A one-dimensional mixture of three Bose gases with contact repulsion

Spinless particles fill an infinite line, with ħ = 1, total density 1 and pair potentials λc δ(x − x′). We bound the ground-state energy per particle, E, at λ = 0.02, 0.2, 0.5 and 2.

Species | Density | Mass | c with A | c with B | c with C
A (boson) | 0.2 | 1 | 4 | 3 | 0
B (boson) | 0.4 | 5 | 3 | 4 | 4
C (boson) | 0.4 | 1 | 0 | 4 | 5

Bounds on E and e(γ) are rounded outwards (lower ones down, upper ones up). Gaps come from the printed numbers.

A Lieb–Liniger gas of density n, inverse mass μ and coupling g has the energy density μn³e(γ)/2, with γ = g/(μn). Here e rises from γ at weak coupling to π²/3, and is enclosed from its integral equation, at the unrounded γ. The lowest state of any symmetry is bosonic, so this is a lower bound for any set of species that share μ and g. Split H into such pieces, where the μ's of those that hold a species add to at most its 1/mass, and the g's of those that hold a pair to at most its λc. The pieces' energies add to a lower bound.

λ | Piece | n | μ | g | γ | e(γ) ≥ | Energy
0.02 | BC | 0.8 | 0.2 | 0.08 | 0.500 | 0.3659 | 0.018734
0.02 | A | 0.2 | 1 | 0.08 | 0.400 | 0.3029 | 0.001212
0.02 | C | 0.4 | 0.8 | 0.02 | 0.0625 | 0.05612 | 0.001437
So E ≥ 0.02138. Unused coupling: AB 0.06.
0.2 | BC | 0.8 | 0.2 | 0.8 | 5.00 | 1.768 | 0.0905
0.2 | A | 0.2 | 1 | 0.8 | 4.00 | 1.584 | 0.0063
0.2 | C | 0.4 | 0.8 | 0.2 | 0.625 | 0.4402 | 0.0113
So E ≥ 0.108. Unused coupling: AB 0.6.
0.5 | BC | 0.8 | 0.2 | 1.6 | 10.0 | 2.310 | 0.1183
0.5 | A | 0.2 | 1 | 2 | 10.0 | 2.310 | 0.0092
0.5 | C | 0.4 | 0.8 | 0.9 | 2.81 | 1.301 | 0.0333
So E ≥ 0.160. Unused coupling: AB 1.5, BB 0.4, BC 0.4.
2 | BC | 0.8 | 0.2 | 5.3 | 33.1 | 2.927 | 0.1499
2 | A | 0.2 | 1 | 8 | 40.0 | 2.984 | 0.0119
2 | C | 0.4 | 0.8 | 4.7 | 14.7 | 2.559 | 0.0655
So E ≥ 0.227. Unused coupling: AB 6, BB 2.7, BC 2.7.

From above, a group of species shares one Lieb–Liniger wavefunction, with μ averaged over its particles and g over its pairs. Groups that overlap are independent, and add the mean field λc n n′ for each two of their species. Separate domains divide the line; n is then the density inside one, and its energy is weighted by its share.

λ | Group | Domain (share) | n | μ | g | γ | e(γ) ≤ | Energy
0.02 | A | 1 (0.56) | 5/14 | 1 | 0.08 | 0.224 | 0.18225 | 0.002325
0.02 | C | 1 (0.56) | 5/7 | 1 | 0.1 | 0.140 | 0.11905 | 0.012148
0.02 | B | 2 (0.44) | 10/11 | 0.2 | 0.08 | 0.440 | 0.32858 | 0.010862
So E ≤ 0.02534.
0.2 | A | 1 (0.58) | 10/29 | 1 | 0.8 | 2.32 | 1.157 | 0.0138
0.2 | C | 1 (0.58) | 20/29 | 1 | 1 | 1.45 | 0.8418 | 0.0801
0.2 | B | 2 (0.42) | 20/21 | 0.2 | 0.8 | 4.20 | 1.625 | 0.0590
So E ≤ 0.153.
0.5 | A | 1 (0.6) | 1/3 | 1 | 2 | 6.00 | 1.919 | 0.0213
0.5 | C | 1 (0.6) | 2/3 | 1 | 2.5 | 3.75 | 1.532 | 0.1362
0.5 | B | 2 (0.4) | 1 | 0.2 | 2 | 10.0 | 2.311 | 0.0924
So E ≤ 0.250.
2 | A | 1 (0.63) | 20/63 | 1 | 8 | 25.2 | 2.827 | 0.0285
2 | C | 1 (0.63) | 40/63 | 1 | 10 | 15.8 | 2.600 | 0.2096
2 | B | 2 (0.37) | 40/37 | 0.2 | 8 | 37.0 | 2.963 | 0.1385
So E ≤ 0.377.

Method | λ = 0.02 | λ = 0.2 | λ = 0.5 | λ = 2
E ≥, pieces of one species (0.03 s per λ) | 0.01173 | 0.059 | 0.089 | 0.122
E ≥, pieces of up to two species (0.05 s) | 0.02138 | 0.108 | 0.160 | 0.227
E ≥, pieces of up to three species (0.04 s) | 0.02138 | 0.108 | 0.160 | 0.227
E ≤, all independent | 0.02934 | 0.236 | 0.530 | 1.883
E ≤, one group | 0.02934 | 0.216 | 0.409 | 0.783
E ≤, all apart | 0.03648 | 0.242 | 0.426 | 0.727
E ≤, best grouping | 0.02534 | 0.153 | 0.250 | 0.377
best gap/upper bound | 16% | 29% | 36% | 40%